Zero-point isotope shift between ⁷⁵As⁷⁹Br and ⁷⁵As⁸¹Br

The ³Σ⁻ state of ⁷⁵As⁷⁹Br, not rotating and with electron spin ignored, is modelled in cm⁻¹ on the whole line by

H = −0.85968 d²/dx² + V, V = 27690y² − 500y³ + 1100y⁴ − 600y⁵, y = 1 − e⁻ˣ < 1.

Here x = 1.4(r − 2.321) for a bond length r in Å, and the reduced mass 38.434 u gives the kinetic coefficient K = 0.85968. V was fitted to CCSD(T)/def2-TZVPP energies from 2.12 to 2.62 Å (rms error 0.5 cm⁻¹ about its unrounded minimum) and made to keep a single well outside that range; the rounded numbers define H.

For ⁷⁵As⁸¹Br (reduced mass 38.9018 u) V is the same and K = 0.849343. With E(K) the lowest eigenvalue, bound Δ = E(0.85968) − E(0.849343), and the rms spread of r in ⁷⁵As⁷⁹Br. All claims are about this model, not about experiment.

Bounds, including derived ones and any figure marked "at least", are rounded outwards (lower ones down, upper ones up). Percentages of Δ come from the printed bounds, and ⟨V⟩ is the printed upper bound less the kinetic energy.

Sturm's theorem gives V ≥ 27622y², a Morse curve, so at each K used below

E(K) ≥ √(27622K) − K/4.

This is 153.882 for ⁷⁵As⁷⁹Br and 152.956 for ⁷⁵As⁸¹Br. The state exp(−px − be⁻ˣ) has kinetic energy Kp/2. For ⁷⁵As⁷⁹Br, p = 178.99 and b = 179.5 give 76.937062 and ⟨V⟩ ≈ 77.156807, so E ≤ 154.093869, with energy variance 0.04693. For ⁷⁵As⁸¹Br, p = 180.09 and b = 180.6 give 76.479090 and ⟨V⟩ ≈ 76.686704, so E ≤ 153.165794, with energy variance 0.04476. From V ≥ 27600y², the next levels are at least 460.1 and 457.4. Temple's inequality subtracts 0.04693/306.01 and 0.04476/304.23, leaving the lower bounds 154.093715 and 153.165646.

Subtracting gives 0.71 ≤ Δ ≤ 1.14 with the Morse bound. But H is linear in K, so E(K) is concave, and the slope Δ/0.010337 lies between those of chords reaching a distance h further out on either side, to fictitious masses. Errors in E are then multiplied by 0.010337/h, while curvature costs more as h grows. With h = 0.1, the Morse formula gives E(0.95968) ≥ 162.573 and E(0.749343) ≥ 143.681, so

(162.573 − 154.093869)/0.1 ≤ Δ/0.010337 ≤ (153.165794 − 143.681)/0.1, or 0.87 ≤ Δ ≤ 0.99.

The table repeats this with three grades of bound on E, each also calculated at the fictitious masses. The last multiplies the trial state by a sextic in y (7 ms per mass), which gives [154.0938122, 154.0938123] and [153.1657389, 153.1657390] for the two real ones.

Δ from | Morse | Temple | Temple, 7 functions
subtraction | [0.71, 1.14] | [0.92792, 0.92823] | [0.9280732, 0.9280734]
h = 0.4 | [0.83, 1.09] | [0.83, 1.08] | [0.83, 1.08]
h = 0.1 | [0.87, 0.99] | [0.899, 0.961] | [0.899, 0.961]
h = 0.03 | [0.84, 1.02] | [0.917, 0.940] | [0.917, 0.940]
h = 0.008 | [0.64, 1.21] | [0.922, 0.934] | [0.9231, 0.9332]
h = 0.002 | [−0.2, 2.1] | [0.9239, 0.9323] | [0.9247, 0.9315]

With the Morse bound, chords at h = 0.1 narrow the width from 46% of Δ to 13%. With Temple's, subtraction (0.033% of Δ) beats the best chords (0.91%, at h = 0.002). With 7 functions, subtraction (2.2×10⁻⁵% of Δ) beats the best chords (0.73%, at h = 0.002). The table's best ends give 0.9280732 ≤ Δ ≤ 0.9280734 cm⁻¹. The harmonic rule √27690·(√0.85968 − √0.849343) = 0.930399 is too high by at least 0.0023; less the Morse term 0.010337/4 it is 0.927815, too low by at least 0.00025.

The slope dE/dK is ⟨−d²/dx²⟩. Chords to K = 0.85968 ± 0.0009, with 11 functions, put it between 89.486 and 89.534, so Heisenberg's inequality gives Var x ≥ 1/(4·89.534). In the other direction, the sum rule Σₙ(Eₙ − E₀)|x₀ₙ|² = 0.85968 gives Var x ≤ 0.85968/(E₁ − E₀). From V ≥ 27600y², E₂ ≥ 764, and Lehmann's method with 10 functions proves E₁ − E₀ ≥ 306.908. Dividing by the scale 1.4 Å⁻¹, the rms spread of r in ⁷⁵As⁷⁹Br lies in [3.7744, 3.7804] pm. A grid solution has 3.7776 pm, with 0.29% of the sum rule beyond n = 1 (both uncertified). The harmonic value 3.77017 pm is too low by at least 0.0042 pm.

Gaps and ratios use the printed bounds unless stated. Intermediate decimals and uncertified values are each rounded from full precision, but the Morse term is subtracted from the harmonic rule as printed.